Symmetry sectors of the Hubbard model on a tetrahedron

The bonds ⟨ij⟩ are 1–2, 1–3, 1–4, 2–3, 2–4, 3–4. N electrons hop with amplitude −t, and a doubly occupied site costs U. Enclose the lowest eigenvalue E₀, and find its symmetry, for
  (a) N = 3; t = −1; U = −4
  (b) N = 3; t = −1; U = 3
  (c) N = 3; t = −1; U = 6

Bounds are rounded outwards (lower ones down, upper ones up), and the distance from E₀ to the levels of any other sector is rounded down.

(a) Label an empty site 0 and a full one 2, and order the creation operators by site, ↑ before ↓. A symmetry relabels them, and reordering gives a sign. Take Sᶻ = 1/2, which every multiplet has. Split the 24 states by their signs under the site swap (1 2)(3 4) and the site swap (1 3)(2 4). In a sector, the amplitudes of a few configurations fix the rest, and each row below gives Hψ at one of them.

Sector (+ +), on 2↑00, 20↑0, 200↑, ↑↑↓0, ↑↓↑0, ↑↓0↑: [[−5, 1, 1, 0, −1, −1], [1, −5, 1, 1, 0, 1], [1, 1, −5, −1, 1, 0], [0, 1, −1, −1, −1, 1], [−1, 0, 1, −1, −1, 1], [−1, 1, 0, 1, 1, −1]]. Its characteristic polynomial is x⁶ + 18x⁵ + 111x⁴ + 252x³ + 63x² − 270x + 81 = (x + 3)²(x² + 6x − 3)². The lowest root is −3 − 2√3 ≈ −6.4641.

Sector (+ −), on 2↑00, 20↑0, 200↑, ↑↑↓0, ↑↓↑0, ↑↓0↑: [[−5, 1, 1, 0, −1, −1], [1, −3, 1, −1, 2, 1], [1, 1, −3, 1, 1, 2], [0, −1, 1, −1, 1, −1], [−1, 2, 1, 1, 1, 1], [−1, 1, 2, −1, 1, 1]]. Its polynomial is x⁶ + 10x⁵ + 7x⁴ − 148x³ − 273x² + 138x + 265 = (x − 1)(x + 1)(x + 5)(x³ + 5x² − 17x − 53). At x = −6.37 − u, x³ + 5x² − 17x − 53 is −(u³ + 14.11u² + 41.0307u + 0.300…), which has no zero for u ≥ 0, and at x = −6.36 it has the other sign, about 0.11. The factor x + 5 vanishes at −5, x + 1 vanishes at −1 and x − 1 vanishes at 1. So the lowest root lies between −6.37 and −6.36.

Sector (− +), on 2↑00, 20↑0, 200↑, ↑↑↓0, ↑↓↑0, ↑↓0↑: [[−3, 1, 1, −2, 1, 1], [1, −5, 1, 1, 0, −1], [1, 1, −3, −1, −1, 2], [−2, 1, −1, 1, 1, −1], [1, 0, −1, 1, −1, 1], [1, −1, 2, −1, 1, 1]]. Its polynomial is that of (+ −).

Sector (− −), on 2↑00, 20↑0, 200↑, ↑↑↓0, ↑↓↑0, ↑↓0↑: [[−3, 1, 1, −2, 1, 1], [1, −3, 1, −1, 2, −1], [1, 1, −5, 1, −1, 0], [−2, −1, 1, 1, −1, 1], [1, 2, −1, −1, 1, 1], [1, −1, 0, 1, 1, −1]]. Its polynomial is that of (+ −).

So E₀ = −3 − 2√3 ≈ −6.4641, in sector (+ +). Every level of the other sectors is at least 0.09 higher.

(b) Split the 24 states by their signs under the site swap (1 2)(3 4) and the site swap (1 3)(2 4).

Sector (+ +), on 2↑00, 20↑0, 200↑, ↑↑↓0, ↑↓↑0, ↑↓0↑: [[2, 1, 1, 0, −1, −1], [1, 2, 1, 1, 0, 1], [1, 1, 2, −1, 1, 0], [0, 1, −1, −1, −1, 1], [−1, 0, 1, −1, −1, 1], [−1, 1, 0, 1, 1, −1]]. Its polynomial is x⁶ − 3x⁵ − 15x⁴ + 35x³ + 63x² − 81x − 108 = (x − 4)(x + 3)(x² − x − 3)². The factor x² − x − 3 first vanishes at 1/2 − √13/2 ≈ −1.30. The lowest root is −3.

Sector (+ −), on 2↑00, 20↑0, 200↑, ↑↑↓0, ↑↓↑0, ↑↓0↑: [[2, 1, 1, 0, −1, −1], [1, 4, 1, −1, 2, 1], [1, 1, 4, 1, 1, 2], [0, −1, 1, −1, 1, −1], [−1, 2, 1, 1, 1, 1], [−1, 1, 2, −1, 1, 1]]. Its polynomial is x⁶ − 11x⁵ + 21x⁴ + 83x³ − 217x² − 93x + 216 = (x − 1)(x² − x − 9)(x³ − 9x² + 11x + 24). At x = −2 − u, x³ − 9x² + 11x + 24 is −(u³ + 15u² + 59u + 42). The factor x² − x − 9 first vanishes at 1/2 − √37/2 ≈ −2.54 and x − 1 vanishes at 1. The lowest root is 1/2 − √37/2 ≈ −2.5414.

Sector (− +), on 2↑00, 20↑0, 200↑, ↑↑↓0, ↑↓↑0, ↑↓0↑: [[4, 1, 1, −2, 1, 1], [1, 2, 1, 1, 0, −1], [1, 1, 4, −1, −1, 2], [−2, 1, −1, 1, 1, −1], [1, 0, −1, 1, −1, 1], [1, −1, 2, −1, 1, 1]]. Its polynomial is that of (+ −).

Sector (− −), on 2↑00, 20↑0, 200↑, ↑↑↓0, ↑↓↑0, ↑↓0↑: [[4, 1, 1, −2, 1, 1], [1, 4, 1, −1, 2, −1], [1, 1, 2, 1, −1, 0], [−2, −1, 1, 1, −1, 1], [1, 2, −1, −1, 1, 1], [1, −1, 0, 1, 1, −1]]. Its polynomial is that of (+ −).

So E₀ = −3, in sector (+ +). Every level of the other sectors is at least 0.45 higher.

(c) Split the 24 states by their signs under the site swap (1 2)(3 4) and the site swap (1 3)(2 4).

Sector (+ +), on 2↑00, 20↑0, 200↑, ↑↑↓0, ↑↓↑0, ↑↓0↑: [[5, 1, 1, 0, −1, −1], [1, 5, 1, 1, 0, 1], [1, 1, 5, −1, 1, 0], [0, 1, −1, −1, −1, 1], [−1, 0, 1, −1, −1, 1], [−1, 1, 0, 1, 1, −1]]. Its polynomial is x⁶ − 12x⁵ + 21x⁴ + 152x³ − 297x² − 540x − 189 = (x − 7)(x + 3)(x² − 4x − 3)². The factor x² − 4x − 3 first vanishes at 2 − √7 ≈ −0.65. The lowest root is −3.

Sector (+ −), on 2↑00, 20↑0, 200↑, ↑↑↓0, ↑↓↑0, ↑↓0↑: [[5, 1, 1, 0, −1, −1], [1, 7, 1, −1, 2, 1], [1, 1, 7, 1, 1, 2], [0, −1, 1, −1, 1, −1], [−1, 2, 1, 1, 1, 1], [−1, 1, 2, −1, 1, 1]]. Its polynomial is x⁶ − 20x⁵ + 117x⁴ − 88x³ − 793x² + 828x − 45 = (x − 1)(x² − 4x − 15)(x³ − 15x² + 53x − 3). At x = −u, x³ − 15x² + 53x − 3 is −(u³ + 15u² + 53u + 3). The factor x² − 4x − 15 first vanishes at 2 − √19 ≈ −2.36 and x − 1 vanishes at 1. The lowest root is 2 − √19 ≈ −2.3589.

Sector (− +), on 2↑00, 20↑0, 200↑, ↑↑↓0, ↑↓↑0, ↑↓0↑: [[7, 1, 1, −2, 1, 1], [1, 5, 1, 1, 0, −1], [1, 1, 7, −1, −1, 2], [−2, 1, −1, 1, 1, −1], [1, 0, −1, 1, −1, 1], [1, −1, 2, −1, 1, 1]]. Its polynomial is that of (+ −).

Sector (− −), on 2↑00, 20↑0, 200↑, ↑↑↓0, ↑↓↑0, ↑↓0↑: [[7, 1, 1, −2, 1, 1], [1, 7, 1, −1, 2, −1], [1, 1, 5, 1, −1, 0], [−2, −1, 1, 1, −1, 1], [1, 2, −1, −1, 1, 1], [1, −1, 0, 1, 1, −1]]. Its polynomial is that of (+ −).

So E₀ = −3, in sector (+ +). Every level of the other sectors is at least 0.64 higher.